The magnetization curve of the spin-(½, 1) Heisenberg comb on a J₁–J₂ backbone

Each cell n ∈ ℤ has spins aₙ and bₙ of lengths ½ and 1 (ħ = 1), and

H = H₀ − h Sᶻ_total, with H₀ = Σₙ [aₙ·aₙ₊₁ + 2 aₙ·bₙ + 0.5 aₙ·aₙ₊₂].

Bound M, the ground state's Sᶻ per cell, for h ≥ 0.

Bounds on energies, M and h are rounded outwards (lower ones down, upper ones up). Widths come from the printed bounds.

Let e(h) be the ground-state energy per cell. At h = 2, the translates of

K = 0.7 a₁·a₂ + 0.3 a₂·a₃ + 1.3 a₁·b₁ + 0.7 a₂·b₂ + 0.5 a₁·a₃ − 1.3 aᶻ₁ − 0.8 aᶻ₂ + 0.1 aᶻ₃ − 1.2 bᶻ₁ − 0.8 bᶻ₂

add up to H. The lowest sectors of K begin at −2.310 for total Sᶻ = −½ (18 states), −3.041 for ½ (18), −3.093 for 3/2 (12) and −2.899 for 5/2 (5). So e(2) ≥ −3.093.

Below, L ≤ e comes in the same way from clusters of up to seven spins, with the best added operator that cancels between translates. These are separate certificates, which are not printed, and L(2) = −3.022 improves on the bound from K. A matrix-product state with ⟨H₀⟩ ≤ ε and magnetization m (both rounded safely) gives e ≤ U = ε − hm, rounded up. Reversing all spins shows that M ≥ 0 for h > 0. A ground state at h is a trial state at h′, so (h′ − h)M ≤ U(h) − L(h′), and the best h′ on each side gives the last column. A cluster certificate proves M = 1.5 for h > 4.780.

h | ε | m | U | L | proved M
0 | −2.0792 | 0 | −2.0792 | −2.0887 | within ±0.36
0.4 | −2.0149 | 0.5 | −2.2149 | −2.2197 | 0.31 to 0.51
0.8 | −2.0149 | 0.5 | −2.4149 | −2.4198 | 0.488 to 0.506
1.2 | −2.0149 | 0.5 | −2.6149 | −2.6203 | 0.494 to 0.509
1.6 | −2.0149 | 0.5 | −2.8149 | −2.8207 | 0.496 to 0.518
2 | −2.0149 | 0.5 | −3.0149 | −3.022 | 0.497 to 0.583
2.4 | −1.6116 | 0.6728 | −3.2263 | −3.248 | 0.51 to 0.86
2.8 | −1.0771 | 0.8847 | −3.5542 | −3.567 | 0.76 to 0.97
3.2 | −0.7352 | 1 | −3.9352 | −3.9388 | 0.92 to 1.07
3.6 | −0.3923 | 1.0995 | −4.3505 | −4.363 | 1.02 to 1.20
4 | −0.114 | 1.1731 | −4.8064 | −4.829 | 1.10 to 1.28
4.4 | 0.1349 | 1.2323 | −5.2872 | −5.323 | 1.15 to 1.35
4.8 | 1.375 | 1.5 | −5.825 | −5.825 | 1.5

The trial energy −2.0149 − 0.5h exceeds L(0.4) by at most 0.0048 and L(2) by at most 0.0071, so 0.5 − 0.0048/(h − 0.4) ≤ M ≤ 0.5 + 0.0071/(2 − h) in between. For 0.8 ≤ h ≤ 1.6, this keeps M within 0.488 to 0.518, where 1/2 is 1/3 of saturation. The trial state at h = 0.4 has, averaged over n, ⟨aᶻₙ⟩ = −0.106, ⟨bᶻₙ⟩ = 0.606, ⟨aₙ·aₙ₊₁⟩ = −0.059, ⟨aₙ·bₙ⟩ = −0.974 and ⟨aₙ·aₙ₊₂⟩ = −0.016.

At h = 1.2, the rows 0.4 and 2 give (−2.2197 + 2.6149)/0.8 ≤ M ≤ (−2.6149 + 3.022)/0.8. That interval depends on the cluster (a run of sites in the order a₁, b₁, a₂, …) as follows. The row a₁…a₃ beats the −3.093 of K on the same cluster, because K has only simple weights and no other added operator.

best of up to three clusters of each length, by the sum of both L | L(0.4) | L(2) | M(1.2) | width, as a part of saturation | time
a₁…a₃ | −2.253 | −3.057 | 0.45 to 0.56 | 7.3% | 0.2 s
a₁…b₃ | −2.25 | −3.05 | 0.456 to 0.544 | 5.9% | 0.2 s
first table (up to 7 spins) | −2.2197 | −3.022 | 0.494 to 0.509 | 1.0% | 2 s

The rounded table can't prove an exactly flat plateau, but it limits how wide one can be. A state of magnetization M has ⟨H₀⟩ ≥ L + hM for every row of the first table. To be a ground state it must lie at or below every trial energy, which is possible only between the fields listed here for chosen values of M.

M | ⟨H₀⟩ ≥ | lowest h | highest h
0 | −2.0887 | 0 | (−2.0149 + 2.0887)/0.5 ≤ 0.15
1/2 | −2.0197 | (−2.0197 + 2.0792)/0.5 ≥ 0.11 | (−1.6116 + 2.0197)/(0.6728 − 0.5) ≤ 2.37
1 | −0.7388 | (−0.7388 + 1.0771)/(1 − 0.8847) ≥ 2.93 | (−0.3923 + 0.7388)/(1.0995 − 1) ≤ 3.49